Temple and Lehmann bounds for a Coulomb potential with an exponential well in the s wave

In the continuum in three dimensions, H = −½∇² + V(r) in atomic units, with V(r) = −1/r − 2e^(−0.25r). Bound the lowest level E with ℓ = 0, using N-term polynomials in r times r e^(−1.25r) or in r² times r e^(−0.5r²) as reduced radial functions. Errors are relative to the binding energy.

Bounds are rounded outwards (lower ones down, upper ones up), and Temple's parameter ρ is rounded down. Errors and the gap come from the printed numbers; errors marked "under" are worst cases, rounded up.

Temple's bound, E ≥ ⟨H⟩ − σ²/(ρ − ⟨H⟩) with σ² = ⟨H²⟩ − ⟨H⟩², follows from (H − E)(H − ρ) ≥ 0. It needs a ρ above ⟨H⟩ and no higher than the rest of this sector's spectrum. Interval arithmetic shows V ≥ −0.657 − 2.115/r. That Coulomb potential, a constant plus ½[−b/r] with b = 4.23, adds ½[−b²/(2n + 2)²] to that constant for n nodes. It therefore has its second level at −0.657 + ½[−(4.23/4)²] ≈ −1.2162, so take ρ = −1.22. For reference, node counting gives −1.98240721 < E < −1.98240720. The tables give the N-term Ritz upper bound, that state's variance and Temple bound, and Lehmann's lower bound. Brackets give errors from the middle of the node count's interval.

For u = r e^(−1.25r), Hu/u = 0.25/r − 0.78125 − 2e^(−0.25r). ⟨1/r⟩ = 5/4 = 1.25 and ⟨e^(−0.25r)⟩ = 1000/1331 ≈ 0.751315, so ⟨H⟩ ≈ −1.97138. The square is 0.0625/r² − 0.390625/r + 0.6103515625 − e^(−0.25r)/r + 3.125e^(−0.25r) + 4e^(−0.5r), so ⟨H²⟩ ≈ 0.195313 − 0.488281 + 0.610352 − 1.033058 + 2.347859 + 2.314815 ≈ 3.94700 and σ² ≈ 0.06066. Temple subtracts 0.06066/0.7514 ≈ 0.08073.
With u normalized and ru added, the matrices of 1, H and H² are S ≈ [[1, 1.2], [1.2, 1.92]], H ≈ [[−1.97138, −2.32673], [−2.32673, −3.08434]] and G ≈ [[3.947, 4.34193], [4.34193, 6.44639]]. From the unrounded entries, Ritz's equation is λ² + 2.677561λ + 1.388995 ≈ 0. Lehmann's bound, the best Temple bound in the span, is the root below ρ of det(G − ρH − λ(H − ρS)), here λ² − 3.031710λ − 10.05069 ≈ 0.
N | Ritz | its σ² | its Temple bound | Lehmann
1 | −1.9713 (0.56%) | 0.0607 | −2.053 (3.6%) | −2.053 (3.6%)
2 | −1.9738 (0.43%) | 0.100 | −2.11 (6.4%) | −1.999 (0.84%)
3 | −1.9810 (0.071%) | 0.0122 | −1.998 (0.79%) | −1.9852 (0.14%)
4 | −1.982374 (0.0017%) | 0.000116 | −1.98253 (0.0062%) | −1.98252 (0.0057%)
6 | −1.9824028 (0.00022%) | 0.000135 | −1.98258 (0.0087%) | −1.982434 (0.0014%)
8 | −1.982407187 (under 2×10⁻⁶%) | 7.244×10⁻⁸ | −1.982407283 (3.9×10⁻⁶%) | −1.982407280 (3.8×10⁻⁶%)
At N = 8 (50 ms), the Ritz state's innermost 1% of probability carries 20% of σ², and its outermost 1% carries 47%. The node count's ρ = −0.98 would take Lehmann's bound to −1.982407258 (2.7×10⁻⁶%).

For u = r e^(−0.5r²), Hu/u = −1/r + 1.5 − 0.5r² − 2e^(−0.25r). ⟨1/r⟩ = 2/√π ≈ 1.128379, ⟨r²⟩ = 3/2 = 1.5 and ⟨e^(−0.25r)⟩ ≈ 0.7594626, so ⟨H⟩ ≈ −1.897304. The square is 1/r² − 3/r + 2.25 + r − 1.5r² + 0.25r⁴ + 4e^(−0.25r)/r − 6e^(−0.25r) + 2r²e^(−0.25r) + 4e^(−0.5r), so ⟨H²⟩ ≈ 2.000000 − 3.385138 + 2.250000 + 1.128379 − 2.250000 + 0.937500 + 3.640295 − 4.556776 + 2.074603 + 2.338180 ≈ 4.17704 and σ² ≈ 0.57728. Temple subtracts 0.57728/0.67730 ≈ 0.8523.
Adding r²u gives S ≈ [[1, 1.5], [1.5, 3.75]], H ≈ [[−1.8973, −2.82798], [−2.82798, −5.00561]] and G ≈ [[4.17704, 5.69713], [5.69713, 9.58219]]. From the unrounded entries, Ritz's equation is λ² + 2.42437λ + 0.999790 ≈ 0. Lehmann's is λ² + 1.88709λ − 2.02081 ≈ 0.
N | Ritz | its σ² | its Temple bound | Lehmann
1 | −1.897 (4.3%) | 0.577 | −2.75 (39%) | −2.75 (39%)
2 | −1.897 (4.3%) | 0.586 | −2.77 (40%) | −2.65 (34%)
3 | −1.947 (1.8%) | 0.524 | −2.67 (35%) | −2.44 (23%)
4 | −1.951 (1.6%) | 0.533 | −2.69 (36%) | −2.43 (23%)
6 | −1.964 (0.93%) | 0.503 | −2.65 (34%) | −2.36 (19%)
8 | −1.970 (0.63%) | 0.477 | −2.61 (32%) | −2.34 (18%)
At N = 8 (1.4 s), the Ritz state's innermost 1% of probability carries 82% of σ², and its outermost 1% carries 1%.

With ρ = −1.22, the tables give at best −1.982407280 ≤ E ≤ −1.982407187, a gap of 4.7×10⁻⁶%.